Do the charges −1, −1.05 and 1.05 bind at masses 1, 0.8 and 1/4?

In the 3D continuum (ħ = 1), three particles with masses 1, 0.8 and 1/4 and charges −1, −1.05 and 1.05 have
H = p₁²/2 + 5p₂²/8 + 2p₃² + 1.05/r₁₂ − 1.05/r₁₃ − 1.1025/r₂₃.
E is the bottom of the spectrum at zero total momentum.

Final and intermediate bounds are rounded outwards (lower ones down, upper ones up), with their coefficients rounded in the safe direction. Percentages come from the printed numbers.

1. The threshold. The atom 13 has reduced mass 0.2 and energy −0.11025 and the atom 23 has reduced mass 4/21 and energy −0.1157625, so binding means E < −0.1157625.

2. One exponential. Any state's mean energy bounds E from above. Put r₁₂ = x + y, r₁₃ = x + z, r₂₃ = y + z, with volume r₁₂r₁₃r₂₃ dx dy dz. For the weight exp(−αx − βy − γz), let Π = αβγ. In units of 1/Π³, the overlap (the integral of 1) is 2(α + β + γ)(αβ + αγ + βγ) − 4Π, and the integral of 1/r₁₂ is 2α²β² + (α + β + γ)Π. By parts, ψ = e^(−F) has ⟨p²⟩ = ⟨∇²F⟩/2. Between two exponentials with exponents a, b and a′, b′ at a particle, its p² gives (a + b)(a′ + b′) − (ab′ + a′b)(1 − cos θ), with θ the angle there, and the integral of 1 − cos θ₁ is 4α²(β + γ). Take ψ = exp(−r₁₂/2 − 13r₂₃/2).
ψ² has (α, β, γ) = (1, 14, 13), Π = 182 and overlap 2·28·209 − 4·182 = 10976. 1/r₁₂ gives 2·14² + 5096 = 5488, 1/r₁₃ gives 2·13² + 5096 = 5434 and 1/r₂₃ gives 2·182² + 5096 = 71344.
Then p₁² gives (1/2)·5488 = 2744, p₂² gives (1/2)·5488 + (13/2)·71344 = 466480 and p₃² gives (13/2)·71344 = 463736. The kinetic energy is (1/2)·2744 + (5/8)·466480 + 2·463736 = 1220394 and the net attraction is −1.05·5488 + 1.05·5434 + 1.1025·71344 = 78600.06.
Multiplying the exponents by λ gives ⟨H⟩ ≤ 111.188λ² − 7.16108λ. At λ ≈ 0.03220, E ≤ −7.16108²/(4·111.188) ≤ −0.11530. That is 0.40% above −0.1157625.

3. Two exponentials. Take ψ = φ + 2χ/3, with φ = exp(−8r₁₃ − 3r₂₃) and χ = exp(−r₁₂ − r₁₃ − 8r₂₃).
φ² has (α, β, γ) = (16, 6, 22), Π = 2112 and overlap 2·44·580 − 4·2112 = 42592. 1/r₁₂ gives 2·96² + 92928 = 111360, 1/r₁₃ gives 2·352² + 92928 = 340736 and 1/r₂₃ gives 2·132² + 92928 = 127776.
Then p₁² gives 8·340736 = 2725888, p₂² gives 3·127776 = 383328 and p₃² gives 8·340736 + 3·127776 = 3109216. The kinetic energy is (1/2)·2725888 + (5/8)·383328 + 2·3109216 = 7820956 and the net attraction is −1.05·111360 + 1.05·340736 + 1.1025·127776 = 381717.84.
φχ has (α, β, γ) = (10, 12, 20), Π = 2400 and overlap 2·42·560 − 4·2400 = 37440. 1/r₁₂ gives 2·120² + 100800 = 129600, 1/r₁₃ gives 2·200² + 100800 = 180800 and 1/r₂₃ gives 2·240² + 100800 = 216000. The three 1 − cos θ give 12800, 17280 and 35200.
Then p₁² gives 16·37440 − 8·12800 = 496640, p₂² gives 27·37440 − 3·17280 = 959040 and p₃² gives 99·37440 − 67·35200 = 1348160. The kinetic energy is (1/2)·496640 + (5/8)·959040 + 2·1348160 = 3544040 and the net attraction is −1.05·129600 + 1.05·180800 + 1.1025·216000 = 291900.
χ² has (α, β, γ) = (4, 18, 18), Π = 1296 and overlap 2·40·468 − 4·1296 = 32256. 1/r₁₂ gives 2·72² + 51840 = 62208, 1/r₁₃ gives 2·72² + 51840 = 62208 and 1/r₂₃ gives 2·324² + 51840 = 261792.
Then p₁² gives 62208 + 62208 = 124416, p₂² gives 62208 + 8·261792 = 2156544 and p₃² gives 62208 + 8·261792 = 2156544. The kinetic energy is (1/2)·124416 + (5/8)·2156544 + 2·2156544 = 5723136 and the net attraction is −1.05·62208 + 1.05·62208 + 1.1025·261792 = 288625.68.
Relative to φ², the other two have the weights (4/3)·(22/25)³ ≈ 0.90862933 and (4/9)·(44/27)³ ≈ 1.9234647. The sums are about 138654.4 for the norm, 22049420 for the kinetic energy and 1202108 for the attraction.
Multiplying the exponents by λ gives ⟨H⟩ ≤ 159.025λ² − 8.66981λ. At λ ≈ 0.02726, E ≤ −8.66981²/(4·159.025) ≤ −0.11816.

Result: E ≤ −0.11816. The system is bound by at least 0.11816 − 0.1157625 ≥ 0.00239, or about 2.1% of the atom's binding energy, which step 2's state missed. A large basis gives −0.12316 (uncertified), so the proof finds about 32% of the binding.
Step 3's state has ⟨1/r₁₂⟩ ≤ 0.0686, ⟨1/r₁₃⟩ ≈ 0.123 and ⟨1/r₂₃⟩ ≈ 0.163. So it stays below −0.1157625 while the coefficient of 1/r₁₂ is under 1.05 + 0.00239/0.0686 ≥ 1.084.

Second case. Three particles with masses 1, 0.8 and 1/4 and charges −1, −1 and 1.1 have
H = p₁²/2 + 5p₂²/8 + 2p₃² + 1/r₁₂ − 1.1/r₁₃ − 1.1/r₂₃.

1. The threshold. The atom 13 has reduced mass 0.2 and energy −0.121 and the atom 23 has reduced mass 4/21 and energy −121/1050, so binding means E < −0.121. Far away, particle 2 feels −1/(10r), which guarantees some binding but not how much.

2. One exponential. Take ψ = exp(−r₁₂/2 − 11r₁₃/2 − r₂₃).
ψ² has (α, β, γ) = (12, 3, 13), Π = 468 and overlap 2·28·231 − 4·468 = 11064. 1/r₁₂ gives 2·36² + 13104 = 15696, 1/r₁₃ gives 2·156² + 13104 = 61776 and 1/r₂₃ gives 2·39² + 13104 = 16146.
Then p₁² gives (1/2)·15696 + (11/2)·61776 = 347616, p₂² gives (1/2)·15696 + 16146 = 23994 and p₃² gives (11/2)·61776 + 16146 = 355914. The kinetic energy is (1/2)·347616 + (5/8)·23994 + 2·355914 = 3602529/4 and the net attraction is −15696 + 1.1·61776 + 1.1·16146 = 70018.2.
Multiplying the exponents by λ gives ⟨H⟩ ≤ 81.4021λ² − 6.32847λ. At λ ≈ 0.03887, E ≤ −6.32847²/(4·81.4021) ≤ −0.12299. That is 1.6% below −0.121.

3. Two exponentials. Take ψ = φ + 0.8χ, with φ = exp(−3r₁₃ − 7r₂₃) and χ = exp(−r₁₂ − 7r₁₃ − r₂₃).
φ² has (α, β, γ) = (6, 14, 20), Π = 1680 and overlap 2·40·484 − 4·1680 = 32000. 1/r₁₂ gives 2·84² + 67200 = 81312, 1/r₁₃ gives 2·120² + 67200 = 96000 and 1/r₂₃ gives 2·280² + 67200 = 224000.
Then p₁² gives 3·96000 = 288000, p₂² gives 7·224000 = 1568000 and p₃² gives 3·96000 + 7·224000 = 1856000. The kinetic energy is (1/2)·288000 + (5/8)·1568000 + 2·1856000 = 4836000 and the net attraction is −81312 + 1.1·96000 + 1.1·224000 = 270688.
φχ has (α, β, γ) = (11, 9, 18), Π = 1782 and overlap 2·38·459 − 4·1782 = 27756. 1/r₁₂ gives 2·99² + 67716 = 87318, 1/r₁₃ gives 2·198² + 67716 = 146124 and 1/r₂₃ gives 2·162² + 67716 = 120204. The three 1 − cos θ give 13068, 9396 and 25920.
Then p₁² gives 24·27756 − 3·13068 = 626940, p₂² gives 14·27756 − 7·9396 = 322812 and p₃² gives 80·27756 − 52·25920 = 872640. The kinetic energy is (1/2)·626940 + (5/8)·322812 + 2·872640 = 4521015/2 and the net attraction is −87318 + 1.1·146124 + 1.1·120204 = 205642.8.
χ² has (α, β, γ) = (16, 4, 16), Π = 1024 and overlap 2·36·384 − 4·1024 = 23552. 1/r₁₂ gives 2·64² + 36864 = 45056, 1/r₁₃ gives 2·256² + 36864 = 167936 and 1/r₂₃ gives 2·64² + 36864 = 45056.
Then p₁² gives 45056 + 7·167936 = 1220608, p₂² gives 45056 + 45056 = 90112 and p₃² gives 7·167936 + 45056 = 1220608. The kinetic energy is (1/2)·1220608 + (5/8)·90112 + 2·1220608 = 3107840 and the net attraction is −45056 + 1.1·167936 + 1.1·45056 = 189235.2.
Relative to φ², the other two have the weights 1.6·(280/297)³ ≈ 1.340679 and 0.64·(105/64)³ ≈ 2.826233. The sums are about 135775.3 for the norm, 16650090 for the kinetic energy and 1081212 for the attraction.
Multiplying the exponents by λ gives ⟨H⟩ ≤ 122.630λ² − 7.96324λ. At λ ≈ 0.03247, E ≤ −7.96324²/(4·122.630) ≤ −0.12927.

Result: E ≤ −0.12927. The system is bound by at least 0.12927 − 0.121 = 0.00827, or about 6.8% of the atom's binding energy. A large basis gives −0.13490 (uncertified), so the proof finds about 59% of the binding.
Step 3's state has ⟨1/r₁₂⟩ ≤ 0.0779, ⟨1/r₁₃⟩ ≈ 0.183 and ⟨1/r₂₃⟩ ≈ 0.123. So it stays below −0.121 while the coefficient of 1/r₁₂ is under 1 + 0.00827/0.0779 ≥ 1.10.